Ground-state bootstrap of a soft mode with two components

On the whole of ℝ², with ħ = 1, H = ½(p_x² + p_y²) + V and
  V = −(x² + y²) − 0.25(x² + y²)² − x²y² + 0.25(x² + y²)³ + 0.5xy.
Bound the ground energy E₀ on both sides.

Bounds, including derived ones, are rounded outwards (lower ones down, upper ones up). Widths, growth factors and percentages come from the printed numbers, and keep two significant digits.

Expanded, V = 0.25x⁶ + 0.75x⁴y² + 0.75x²y⁴ + 0.25y⁶ − 0.25x⁴ − 1.5x²y² − 0.25y⁴ − x² + 0.5xy − y². The ground state is invariant under (x, y) → (−x, −y) and (x, y) → (y, x). The partial derivatives of V are
  V_x = 1.5x⁵ + 3x³y² + 1.5xy⁴ − x³ − 3xy² − 2x + 0.5y
  V_y = 1.5x⁴y + 3x²y³ + 1.5y⁵ − 3x²y − y³ + 0.5x − 2y
Stationarity, ⟨[H, O]⟩ = 0, gives
  O = xp_x: ⟨p_x²⟩ = 1.5⟨x⁶⟩ + 3⟨x⁴y²⟩ + 1.5⟨x²y⁴⟩ − ⟨x⁴⟩ − 3⟨x²y²⟩ − 2⟨x²⟩ + 0.5⟨xy⟩
So E₀ = ⟨ε⟩, with ε = x⁶ + 3x⁴y² + 3x²y⁴ + y⁶ − 0.75x⁴ − 4.5x²y² − 0.75y⁴ − 2x² + xy − 2y².

Every state has ⟨O†O⟩ ≥ 0, and the ground state also has ⟨O†[H, O]⟩ ≥ 0, as O cannot lower its energy. For O = ∂_x + W, with a polynomial W, these are ⟨P⟩ ≥ 0 and ⟨N⟩ ≥ 0, where
  P = xV_x + W² − W_x, N = ½V_xx − 2WV_x + 0.5|∇W|², and likewise in the other variables.

From below:
  O = ∂_x − 0.38x + 0.19y + 0.69x³ − 0.2x²y + 0.45xy² + 0.07y³: P₁ = 1.9761x⁶ − 0.276x⁵y + 3.661x⁴y² − 0.0834x³y³ + 1.6745x²y⁴ + 0.063xy⁵ + 0.0049y⁶ − 1.5244x⁴ + 0.4142x³y − 3.418x²y² + 0.1178xy³ + 0.0266y⁴ − 3.9256x² + 0.7556xy − 0.4139y² + 0.38
  O = ∂_y + 0.19x − 0.38y + 0.07x³ + 0.45x²y − 0.2xy² + 0.69y³: P₂ = 0.0049x⁶ + 0.063x⁵y + 1.6745x⁴y² − 0.0834x³y³ + 3.661x²y⁴ − 0.276xy⁵ + 1.9761y⁶ + 0.0266x⁴ + 0.1178x³y − 3.418x²y² + 0.4142xy³ − 1.5244y⁴ − 0.4139x² + 0.7556xy − 3.9256y² + 0.38
  ε − 0.5P₁ − 0.5P₂ = 0.0095x⁶ + 0.1065x⁵y + 0.33225x⁴y² + 0.0834x³y³ + 0.33225x²y⁴ + 0.1065xy⁵ + 0.0095y⁶ − 0.0011x⁴ − 0.266x³y − 1.082x²y² − 0.266xy³ − 0.0011y⁴ + 0.16975x² + 0.2444xy + 0.16975y² − 0.38
This equals −0.47 + Σ vᵀGv, where the positive pivots of G's Gaussian elimination show that it is a sum of squares:
  v = (y², x², 1), G = [0.0321, 0.0208, −0.046325; 0.0208, 0.0321, −0.046325; −0.046325, −0.046325, 0.09], pivots ≈ 0.032, 0.019, 0.0089
  v = (y³, xy², x²y, x³, y, x), G = [0.0095, 0.05325, 0.00867, 0.001791, −0.0166, −0.04791; 0.05325, 0.31491, 0.039909, 0.00867, −0.08509, −0.2809; 0.00867, 0.039909, 0.31491, 0.05325, −0.2809, −0.08509; 0.001791, 0.00867, 0.05325, 0.0095, −0.04791, −0.0166; −0.0166, −0.08509, −0.2809, −0.04791, 0.2624, 0.1222; −0.04791, −0.2809, −0.08509, −0.0166, 0.1222, 0.2624], pivots ≈ 0.0095, 0.016, 0.30, 4.8×10⁻⁴, 0.0033, 7.3×10⁻⁴
Hence E₀ ≥ −0.47.

From above:
  O = ∂_x + 2.4x + 0.1y − 0.1x²y + 0.1y³: N₃ = 0.3x⁷y + 0.3x⁵y³ − 0.3x³y⁵ − 0.3xy⁷ − 7.2x⁶ − 0.5x⁵y − 14.4x⁴y² − x³y³ − 7.2x²y⁴ + 0.3xy⁵ + 8.555x⁴ − 0.2x³y + 18.99x²y² + xy³ + 0.695y⁴ + 8.09x² − 2.48xy − 1.57y² + 1.885
  O = ∂_y + 0.1x + 2.4y + 0.1x³ − 0.1xy²: N₄ = −0.3x⁷y − 0.3x⁵y³ + 0.3x³y⁵ + 0.3xy⁷ + 0.3x⁵y − 7.2x⁴y² − x³y³ − 14.4x²y⁴ − 0.5xy⁵ − 7.2y⁶ + 0.695x⁴ + x³y + 18.99x²y² − 0.2xy³ + 8.555y⁴ − 1.57x² − 2.48xy + 8.09y² + 1.885
  −ε − 0.17N₃ − 0.17N₄ = 0.224x⁶ + 0.034x⁵y + 0.672x⁴y² + 0.34x³y³ + 0.672x²y⁴ + 0.034xy⁵ + 0.224y⁶ − 0.8225x⁴ − 0.136x³y − 1.9566x²y² − 0.136xy³ − 0.8225y⁴ + 0.8916x² − 0.1568xy + 0.8916y² − 0.6409
This equals −0.76 + Σ vᵀGv:
  v = (x², 1), G = [0.0735, −0.0792; −0.0792, 0.1191], pivots ≈ 0.074, 0.034
  v = (y³, xy², x²y, x³, y, x), G = [0.224, 0.017, 0.159, −0.013, −0.41125, 0.054; 0.017, 0.354, 0.183, 0.192, −0.122, −0.544; 0.159, 0.183, 0.288, 0.017, −0.4343, −0.129; −0.013, 0.192, 0.017, 0.224, 0.061, −0.448; −0.41125, −0.122, −0.4343, 0.061, 0.8916, −0.0784; 0.054, −0.544, −0.129, −0.448, −0.0784, 1.05], pivots ≈ 0.22, 0.35, 0.092, 0.069, 0.0050, 0.0022
Hence E₀ ≤ 0.76.

Give weight 1 to x and y and weight 3 to each momentum. Both conditions, for all O up to a total weight, and stationarity, for products of two such O, form a semidefinite program in the moments. Its least and greatest ⟨H⟩ bound E₀, and its duals are checked exactly. The width between the bounds is relative to the zero-point energy, E₀ − min V ≈ 2.26.

constraints | free moments | lower | upper | width | seconds
⟨V⟩ with position moments only | 9 | −2.5152 | none | — | 0.01
weight 3, without ⟨O†[H, O]⟩ ≥ 0 | 9 | −0.46 | none | — | 0.02
weight 3 (12 operators) | 12 | −0.46 | 0.59 | 0.46 | 0.04
weight 4 (21 operators) | 21 | −0.305 | −0.01 | 0.13 | 0.06
weight 5 (33 operators) | 31 | −0.2562 | −0.12 | 0.060 | 0.1
weight 6 (51 operators) | 42 | −0.25167 | −0.240 | 0.0052 | 0.3
weight 7 (75 operators) | 57 | −0.2513583 | −0.2513514 | 3.1×10⁻⁶ | 0.7
weight 8 (105 operators) | 75 | −0.25135686 | −0.25135678 | 3.5×10⁻⁸ | 2

Trial states give E₀ ≤ −0.169 (Hartree product) and E₀ ≤ −0.25135636 (44 oscillator states a variable). The bootstrap's upper bound passes the first at weight 6.

With constraints left out at weight 6, each bound's distance from the opposite end of the best interval, [−0.25135686, −0.25135678], grows by the factor in brackets:

restriction | lower | upper
no product of two momenta | −0.25188 (×1.7) | −0.181 (×6.2)
no O above weight 3 mixes variables | −0.283 (×100) | 0.07 (×28)
⟨O†O⟩ only without momenta | −0.80 (×1800) | 0.06 (×27)
⟨O†[H, O]⟩ ≥ 0 only to weight 5, stationarity kept | −0.25233 (×3.1) | −0.235 (×1.4)
⟨O†O⟩ only to weight 5 | −0.25231 (×3.0) | −0.14 (×9.8)

The same constraints bound other means. The further columns are uncertified.

mean of | certified at weight 6 | a loose optimum at weight 3, without ⟨O†[H, O]⟩ ≥ 0 | Hartree product state
x² | [0.6030, 0.6110] | 0.86 | 0.56
xy | [−0.165, −0.153] | −0.14 | 0 within 10⁻⁴
x⁴ | [0.777, 0.791] | 0.75 | 0.67
p_x² | [0.668, 0.689] | 0.92 | 0.63

The variance of x is at least 0.603, so the dipole sum rule makes its polarizability at least 4 × 0.603² ≥ 1.454. A Gaussian with variances 0.41 and 0.41 gives E₀ ≤ 0.113, above the best upper bound by 16% of the zero-point energy. The harmonic approximation min V + ½Σω, with min V ≈ −2.515 and ω ≈ 2.29, 4.30, gives 0.78, which is provably too high.